Diffusion coefficient of a lattice gas whose particles have two internal states

Each site of an infinite chain is empty (0) or holds one particle, in state X or Y. Strings of adjacent sites change at these rates, which add where two rules make the same change:
X0 ⇌ 0X: 2 both ways
XY ⇌ YX: 2 both ways
X ⇌ Y: 1 both ways
XY ⇌ YY: 1 both ways
YX ⇌ YY: 1 both ways
In equilibrium the sites are independent, and 0, X, Y have probabilities 1/3, 1/3, 1/3. Particles are conserved, so there is no gap: if nothing else is conserved, hydrodynamics predicts that a wave of small wave number k relaxes at the rate Dk². Bound the Green–Kubo coefficient D.

Bounds are rounded outwards (lower ones down, upper ones up). Percentages come from the printed bounds, and the one after “at least” is rounded down.

The density is 2/3, and the particle number's variance per site is χ = 2/9. By the Varadhan–Spohn formula, Dχ is the infimum of ΣPc(d + δG)². The sum is over the forward moves, of probability P, rate c and particle displacement d, and δG is the change in any weighted count G of local patterns. G = 0 gives Dχ ≤ (1/9)(2) = 2/9, so D ≤ 1.

Upper bounds. Let N count a pattern, with * for any site. Scaling one count optimally removes b²/A, where b = ΣPc·d·δG and A = ΣPc·δG². For G = N(XY) − N(YX), the flux Pc splits by (d, δG), apart from (0, 0), as (0, −2): 2/81, (0, −1): 17/81, (0, 1): 1/9, (1, 0): 8/81, (1, 1): 8/81, (1, 2): 2/81. The distinct gains from a pattern of up to 3 sites that contains no 0, alone or less its mirror image:
G | b | A | D ≤
N(XY) | 2/27 | 37/81 | 0.9460
N(XXY) | 2/81 | 148/729 | 0.9865
N(XYY) | 2/81 | 190/729 | 0.9895
N(XY) − N(YX) | 4/27 | 50/81 | 0.8400
N(XXY) − N(YXX) | 4/81 | 164/729 | 0.9513
N(XYY) − N(YYX) | 4/81 | 224/729 | 0.9643
Together, N(XY) − N(YX), N(XXY) − N(YXX) and N(X*Y) − N(Y*X) have A = [[450,60,−144], [60,164,120], [−144,120,468]]/729 and b = (4/27, 4/81, 0). The weights −A⁻¹b = (−0.244, −0.0926, −0.0513) remove b·A⁻¹b, and give D ≤ 0.8167.

Lower bounds. Take other reversible rates a, of either sign, on the same moves, such that forward minus backward rates in a window equal h(window less its last site) − h(window less its first). Then ΣPa·δG = 0 for every G, and Cauchy–Schwarz gives Dχ ≥ (ΣPad)²/Σ(Pa²/c).
With each rule padded to 2 sites (an odd extra site goes on the right), take a = 4 for X0→0X (c = 2), 3 for XY→YX (c = 2), 1 for XY→YY (c = 2), −1 for YX→YY (c = 1), and otherwise 0. Here c counts only the rules as padded. Then h = 4[X], where brackets test a pattern. So Dχ ≥ (4/9)²/(14/9), and D ≥ 4/7.
With each rule padded to 3 sites (an odd extra site goes on the right), take a = 10 for X00→0X0 (c = 2), 10 for X0X→0XX (c = 2), 10 for X0Y→0XY (c = 2), 4 for XY0→YX0 (c = 2), 3 for XYX→YXX (c = 2), 3 for XYY→YXY (c = 2), 3 for 0XX→0YX (c = 1), 3 for 0XY→0YY (c = 1), −3 for XX0→XY0 (c = 1), −3 for YX0→YY0 (c = 2), −1 for YXX→YYX (c = 2), −1 for YXY→YYY (c = 2), 1 for XYX→YYX (c = 1), 1 for XYY→YYY (c = 1), and otherwise 0. Here c counts only the rules as padded. Then h = 10[X*] − 3[XX] − 3[XY] + 3[YX] + 3[YY]. So Dχ ≥ (10/9)²/(403/54), and D ≥ 300/403.

Optimizing over all patterns, or all such rates, within a window:
sites | independent choices of a | D ≥ | D ≤ | seconds
2 | 2 | 0.5714 | 0.8400 | <0.01
3 | 6 | 0.7452 | 0.8164 | 0.01
4 | 19 | 0.7792 | 0.8126 | 0.1
5 | 55 | 0.8024 | 0.8120 | 0.7
6 | 168 | 0.8073 | – | 1

So 0.8073 ≤ D ≤ 0.8120, a width of 0.58% of the upper bound. The uncorrelated estimate G = 0 is too high by at least 23%. With the same rates at other densities (a on 5 sites, G on 4):
density | bound from G = 0 | D ≥ | D ≤
2/11 | 1.000 | 0.9525 | 0.9542
2/5 | 1.000 | 0.8897 | 0.8942
6/7 | 1.000 | 0.7314 | 0.7479
18/19 | 1.000 | 0.6949 | 0.7152